Local-energy lower bounds in the singlet M = 0⁺ sector of charges −1, −1, +3/2 with masses 1, 1, 1 in a plane

Particles 1, 2 and 3 have charges −1, −1, +3/2 and masses 1, 1, 1, and move in a continuous plane, with 1/r potentials. The first two are identical, with spin ½. With ħ = 1,
H = p₁²/2 + p₂²/2 + p₃²/2 − 1.5/r₁ − 1.5/r₂ + 1/r₁₂,
where r₁ and r₂ are measured from particle 3 and p₃ = −p₁ − p₂.
The singlet M = 0⁺ sector has angular momentum 0, even parity under reflection and symmetry in the positions of 1 and 2. Its continuum starts at E∞ = −2.25, the 1s energy of the pair (1, 3), whose reduced mass is 0.5. Bound the bottom E₁ of its spectrum from below without knowing any higher level, with gaps relative to the binding energy B = E∞ − E₁.

Bounds and the final range are rounded outwards (lower ends down, upper ends up). Gaps come from the printed numbers.

Barta's inequality. Take φ = exp(−S), which needn't be normalizable. Writing ψ = φf gives ⟨H⟩ = ∫ |φ|² Σᵢ|∇ᵢf|²/(2mᵢ) + ⟨Hφ/φ⟩, so E₁ is at least the infimum of the local energy Hφ/φ = V + Σᵢ(ΔᵢS − |∇ᵢS|²)/(2mᵢ). The poles of the potential V cancel if S's slope in each distance is exactly that pair's reduced mass times its attraction, divided by ½ (in a plane), here 0.5 × 1.5/0.5 and −0.5 × 1/0.5. That gives S₀ = 1.5r₁ + 1.5r₂ − r₁₂ and, with θᵢ the angle at particle i,
Hφ/φ = −5.5 + 1.5 cos θ₁ + 1.5 cos θ₂ − 2.25 cos θ₃.
This is least on a straight line, since a stationary triangle would need all three cosines' coefficients to share a strict sign. With particle 1, 2 or 3 in the middle it is −7.75, −7.75 or −0.25, so E₁ ≥ −7.75. Dropping the repulsion and p₃² gives −9, which is worse. From above, 145 Hylleraas terms give E₁ ≤ −3.0565, which sets the scale B ≈ 0.8065.

Cubic corrections. Take S = S₀ + P/(ℓ² + r₁² + r₂²) with ℓ = 1, where the cubic P leaves those slopes unchanged wherever two particles meet. Hφ/φ is concave in P, so the best P solves a convex problem. Its terms were dropped one at a time, always the one least missed on a sample of triangles. The table admits them in the reverse order, and gives the best bound so far:
term added | E₁ ≥ | gap/B
r₁₂² | −7.75 | 5.8
(r₁ + r₂)(r₁r₂ − r₁₂²) | −6.28 | 4.0
(r₁³ + r₂³) | −5.5 | 3.0
[r₁r₂(r₁ + r₂ − r₁₂) + r₁₂(r₁² + r₂²)/2] | −5.5 | 3.0
r₁₂³ | −4.97 | 2.4
(r₁² + r₂²) | −4.86 | 2.2
With all the terms, ℓ = 0.2 gives −6.09, ℓ = 0.5 gives −5.37 and ℓ = 3 gives −5.41.

Certificates. Clearing denominators turns Hφ/φ − E into a polynomial of degree 11, and its Bernstein coefficients are checked to be nonnegative on boxes of size and shape that cover all triangles, however large. With P's coefficients rounded, which can cost a little,
P = r₁₂² − 0.35(r₁ + r₂)(r₁r₂ − r₁₂²) proves E₁ ≥ −6.34;
P = 0.84r₁₂² − 0.4(r₁³ + r₂³) − 0.16(r₁ + r₂)(r₁r₂ − r₁₂²) proves E₁ ≥ −5.52;
P = 0.3(r₁² + r₂²) + 0.83r₁₂² − 0.93(r₁³ + r₂³) − 0.5r₁₂³ − 0.74(r₁ + r₂)(r₁r₂ − r₁₂²) + 0.94[r₁r₂(r₁ + r₂ − r₁₂) + r₁₂(r₁² + r₂²)/2] proves E₁ ≥ −4.87. On a few triangles, the local energy of S₀ compares as follows with that for the last P, whose three parts use the unrounded slopes:
r₁, r₂, r₁₂ | Hφ/φ for S₀ | S's three slopes | V | terms linear in S | quadratic term | Hφ/φ
0.3, 0.6, 0.3 | −7.8 | 1.52, 1.18, −0.445 | −4.2 | 5.7 | −5.8 | −4.3
0.3, 0.6, 0.6 | −4.4 | 1.50, 1.19, −0.105 | −5.83 | 5.85 | −3.99 | −3.97
0.3, 1.5, 1.8 | −0.3 | 1.62, 0.466, 0.0778 | −5.4444 | 5.3776 | −2.2422 | −2.3090
0.6, 0.9, 1.2 | −2.6 | 1.30, 0.870, 0.170 | −3.33 | 1.25 | −2.48 | −4.56
0.9, 1.2, 1.5 | −3.4 | 1.13, 0.724, 0.175 | −2.25 | 0.41 | −2.06 | −3.90
1.8, 2.4, 3 | −3.4 | 1.11, 0.606, 0.0297 | −1.125 | 0.009 | −1.636 | −2.752

What holds the cubic bound down at ℓ = 1. The dual optimum (uncertified) is a distribution over the triangles where Hφ/φ is least, here with r₁ ≤ r₂. Each row merges nearby triangles and shows the heaviest:
weight | r₁, r₂, r₁₂
39% | 0.71, 0.71, 1.21
24% | infinitely large, as 1.00 : 1.00 : ≈ 0 (flat)
18% | ≈ 0, 0.634, 0.634 (flat)
16% | 0.366, 0.366, ≈ 0 (flat)
3% | infinitely large, as ≈ 0 : 1.00 : 1.00 (flat)
< 1% | all others

Higher degrees. Take S = S₀ + P/(ℓ² + r₁² + r₂²)ⁿ, with P of degree 2n + 1 and ℓ from a coarse scan:
n | coefficients | ℓ | E₁ ≥ | gap/B | seconds
1 | 6 | 1 | −4.86 | 2.2 | 0.3
2 | 23 | 1 | −3.397 | 0.42 | 0.9
3 | 55 | 0.7 | −3.1386 | 0.10 | 7
4 | 106 | 0.5 | −3.0828 | 0.033 | 20
So −3.0828 ≤ E₁ ≤ −3.0565. The binding energy lies between 0.8065 and 0.8328.